The best shape of cluster for the attractive Hubbard model on the face-centred cubic lattice at n = 1

Spin-½ electrons move on an infinite three-dimensional lattice. The bond vectors, in the lattice basis, are (1,0,0), (0,1,0), (0,0,1), (1,0,−1), (1,−1,0), (0,1,−1). Each site has twelve bonds.

  H = −Σ_bonds t T_ij + Σ_sites U d_i,

with T_ij = Σ_σ (c†_iσ c_jσ + h.c.), n_i = n_i↑ + n_i↓ and d_i = n_i↑ n_i↓. Here t = 1 and U = −2. There is n = 1 electron per site, and e is the ground-state energy per site.

Which of these clusters of four sites gives the highest lower bound on e? Sites are named by position, so 100 is the site at (1,0,0).
  (a) 011 012 100 101
  (b) 010 011 012 101
  (c) 001 002 010 100
  (d) 010 011 100 101
  (e) 010 011 100 110
  (f) 000 001 010 100

Bounds are rounded outwards (lower ones down, upper ones up). Gaps come from the printed numbers.

Averaging a ground state over the lattice's symmetries keeps its energy and gives equivalent terms equal means. So if a cluster operator h has the same total coefficient, for each type of term, as one cell of H − μ Σ n_i, then e − μ = ⟨h⟩, which is at least the lowest level λ of h over all sectors of particle number and Sᶻ. Each bound has its own best μ, and a cluster's means refer to a mixture of the lowest states of h with the right density. A cell has six bonds, so with the sites numbered as listed, equal weights are:
cluster | bonds | shape | weight of a bond | of a site
(a) | 12 14 34 | path | 2 | 1/4
(b) | 12 23 24 | star | 2 | 1/4
(c) | 12 13 14 34 | triangle, one dangling site | 3/2 | 1/4
(d) | 12 13 24 34 | 4-ring | 3/2 | 1/4
(e) | 12 13 14 24 34 | two triangles | 6/5 | 1/4
(f) | 12 13 14 23 24 34 | complete graph | 1 | 1/4

Upper bounds come from trial states. Uncorrelated sites, filled at random so as to minimize just the on-site terms, have energy −1. A Hartree–Fock state with no appreciable local spins and about equal densities on all sites gives e ≤ −3.1132. Separate rods holding 13/24 of the bonds, in matrix-product states of bond dimension 50, give e ≤ −2.4050. A gap is the distance from a lower bound to −3.1132, relative to the energy −1 + 3.1132 = 2.1132 gained over the uncorrelated sites.

Each bound is at its best μ. N lists the particle numbers in one optimal mixture, with uncertified probabilities.
cluster | equal weights | optimized weights | gap | N | seconds
(a) | −9.4573 | −8.9964 | 278% | 4 | 0.1
(b) | −7.6010 | −7.4463 | 205% | 2 (0.054), 3 (0.274), 4 (0.344), 5 (0.274), 6 (0.054) | <0.1
(c) | −7.9977 | −6.6038 | 165% | 2 (0.11), 3 (0.23), 4 (0.43), 5 (0.01), 6 (0.22) | 0.1
(d) | −6.6413 | −6.6413 | 167% | 4 | <0.1
(e) | −6.7333 | −5.9840 | 136% | 4 | <0.1
(f) | −4.7579 | −4.7579 | 78% | 4 | <0.1

Cluster (f) is best either way. Here a cluster with more bonds always gives the better optimized bound. Reweighting helps (c) most, by 1.3939.

The weights of (a), at μ = 0, round to
  h = −3(T_12 + T_34)/2 − 3 T_14 − 1.75(d_1 + d_4)/2 − 0.25(d_2 + d_3)/2 + 0.38(n_1 + n_4)/2 − 0.38(n_2 + n_3)/2.
With 0, 1, 2, … electrons the lowest levels are about 0.00, −3.49, −7.31, −8.12, −8.996, −8.63, −8.31, −4.99, −2.00. The proved minimum gives e ≥ −8.9964.

The weights of (e), at μ = 1.32, round to
  h = −4.75(T_12 + T_13 + T_24 + T_34)/4 − 1.25 T_14 − 1.72(d_1 + d_4)/2 − 0.28(d_2 + d_3)/2 − 1.43(n_1 + n_4)/2 + 0.11(n_2 + n_3)/2.
The levels are about 0.00, −3.54, −7.306, −7.271, −7.307, −7.25, −7.286, −5.93, −4.64. The proved minimum gives e ≥ −7.3067 + 1.32 = −5.9867. A separate certificate, not shown, has less rounded coefficients, and its own minimum over all particle numbers gives −5.9840.

For (f) the weights, at μ = 2.75, round to
  h = −6(T_12 + T_13 + T_14 + T_23 + T_24 + T_34)/6 − 2(d_1 + d_2 + d_3 + d_4)/4 − 2.75(n_1 + n_2 + n_3 + n_4)/4.
The levels are about 0.00, −3.69, −7.506, −7.32, −7.508, −7.32, −7.506, −7.31, −7.500. The proved minimum gives e ≥ −7.5079 + 2.75 = −4.7579.

The gap 1.6447 of (f) splits among the terms of H by the difference of their uncertified means:
term | coefficient per site | mean in the bound | in the best trial state | part of the gap
T_ij | −6 | 0.6654 | 0.4355 | 1.379
d_i | −2 | 0.3828 | 0.2500 | 0.266

Two shapes can share H, each adding its own λ. Pairing (f) with (a), (b), (c), (d) or (e) gains nothing at this precision.

Result: −4.7579 ≤ e ≤ −3.1132, a gap of 78%. The lower bound comes from cluster (f), as worked above.

With U tripled, the optimized bounds become (a) −10.0849, (b) −8.5888, (c) −7.9106, (d) −8.0113, (e) −7.3121 and (f) −6.3198, so the lead is unchanged.